Ground-state energy of a 4:1 mixture of vortices with Z = 1 and 3 in 2 dimensions

Classical vortices of the species P and Q, with charges Z = 1 and 3, fill a plane in the proportions 4:1. The pair energy is −Z_i Z_j ln r. A rigid background of charge density −1 neutralizes them, so a formula unit takes the area 7. Bound E₀, the infimum of the energy per formula unit P₄Q over all periodic arrangements, with any cell.

Bounds are rounded outwards (lower ones down, upper ones up). Gaps and other differences come from the printed bounds.

Spread each charge over a disc of radius a. That can only lower the repulsions, and the smeared system's field energy is nonnegative. Undoing the self-energy and the change in the background's attraction leaves (Z²/2)(ln a − 1/4) − πZa²/4 per particle (Onsager, Lieb and Narnhofer). With one radius for all, the best area is ΣZ²/ΣZ = 13/7, so a = 0.7689 and E₀ ≥ −6.584 (bounds use the unrounded a). It's better to let each cover just the background that it neutralizes, which gives Z²(½ ln a − 3/8):
species | a | bound per particle | number
P | 0.56419 | −0.661183 | 4
Q | 0.97721 | −3.478765 | 1
The sum is E₀ ≥ −6.12350.

Neutral crystals can coexist as thick slabs, and their energies add. The table gives Ewald energies per particle. It has the pure crystals and the best compounds tried (overall or for this composition), whose free parameters are tuned within a range.
formula | structure type | if unmixed | change | value, at most
P | triangular | – | – | −0.6605587
Q | triangular | – | – | −3.4731507
PQ | checkerboard | −2.0668547 | 0.0035 | −2.0633247
PQ₂ | double rows (b/a = 3.78) | −2.5356200 | 0.0037 | −2.5319360
P₂Q | double rows (b/a = 2.75) | −1.5980894 | −0.00034 | −1.5984320
P₄Q | squares in squares | −1.2230771 | 0.0028 | −1.2203009
The lowest combination with the right composition is 2 P + P₂Q, with E ≤ −6.11641. Here P₂Q is c2mm with a = 1.907 and b/a = 2.75, P at (0, 0.289), Q at (0, 0). This state is 0.00709 above the better smearing bound. Overlaps account (from unrounded values) for 6.9% (P–P), 7.0% (P–Q) and 0.3% (Q–Q), and field energy for the rest.

More generally, replace each pair energy by a smooth h_ij(r) that is no larger. If the matrix of Fourier transforms ĥ_ij(k) is positive semidefinite, the sum of h over all pairs and self-pairs is a sum of squares over k, so keeping k = 0 alone gives E₀ ≥ [Σ n_i n_j ∫(h_ij − v_ij)/7 − Σ n_i h_ii(0)]/2, where n = 4, 1 and v_ij is the true pair energy. A semidefinite program takes h_ij as a Gaussian-smoothed pair energy plus a polynomial in r² times a Gaussian, and interval arithmetic verifies it. Its dual is the relaxed optimum, a set of neighbour shells (uncertified, and counted only above 0.02 neighbours) that no crystal need have. The uniform discs aren't among these functions, which is why a low degree can do worse. The table has the nearest shell of each kind of pair. Gaps are relative to ΣZ² = 13, the coupling of a formula unit.
method | P around P | Q around P | Q around Q | lower bound | gap | seconds (per Gaussian width)
one radius | – | – | – | −6.584 | 3.6% | –
own radii | – | – | – | −6.12350 | 0.055% | –
degree 3 | 7.39 at 1.13 | – | 11 at 2.02 | −6.1687 | 0.40% | 0.2
degree 7 | 3.92 at 1.07 | 1.65 at 1.48 | 1.73 at 1.90 | −6.12074 | 0.033% | 0.3
degree 15 | 3.6 at 1.07 | 1.86 at 1.48 | 0.82 at 1.89 | −6.11834 | 0.015% | 0.6
degree 25 | 3.59 at 1.07 | 1.86 at 1.48 | 0.81 at 1.89 | −6.11826 | 0.014% | 1.1
So −6.11826 ≤ E₀ ≤ −6.11641. For comparison, P has 6 P around P at 1.07; P₂Q has 2 P around P at 1.04, 2 Q around P at 1.46 and 2 Q around Q at 1.91.

Do the species mix? For one species with Z = 1 at density 1, the same method proves an energy ε of at least −0.6605588 per particle. By scaling, a fully separated state, whatever its crystals, has E ≥ Σ n Z²(ε + ¼ ln Z) ≥ −6.11539, and the pure crystals above give E ≤ −6.11538. The combination above is lower, so mixing saves between 0.00102 and 0.00288 per formula unit.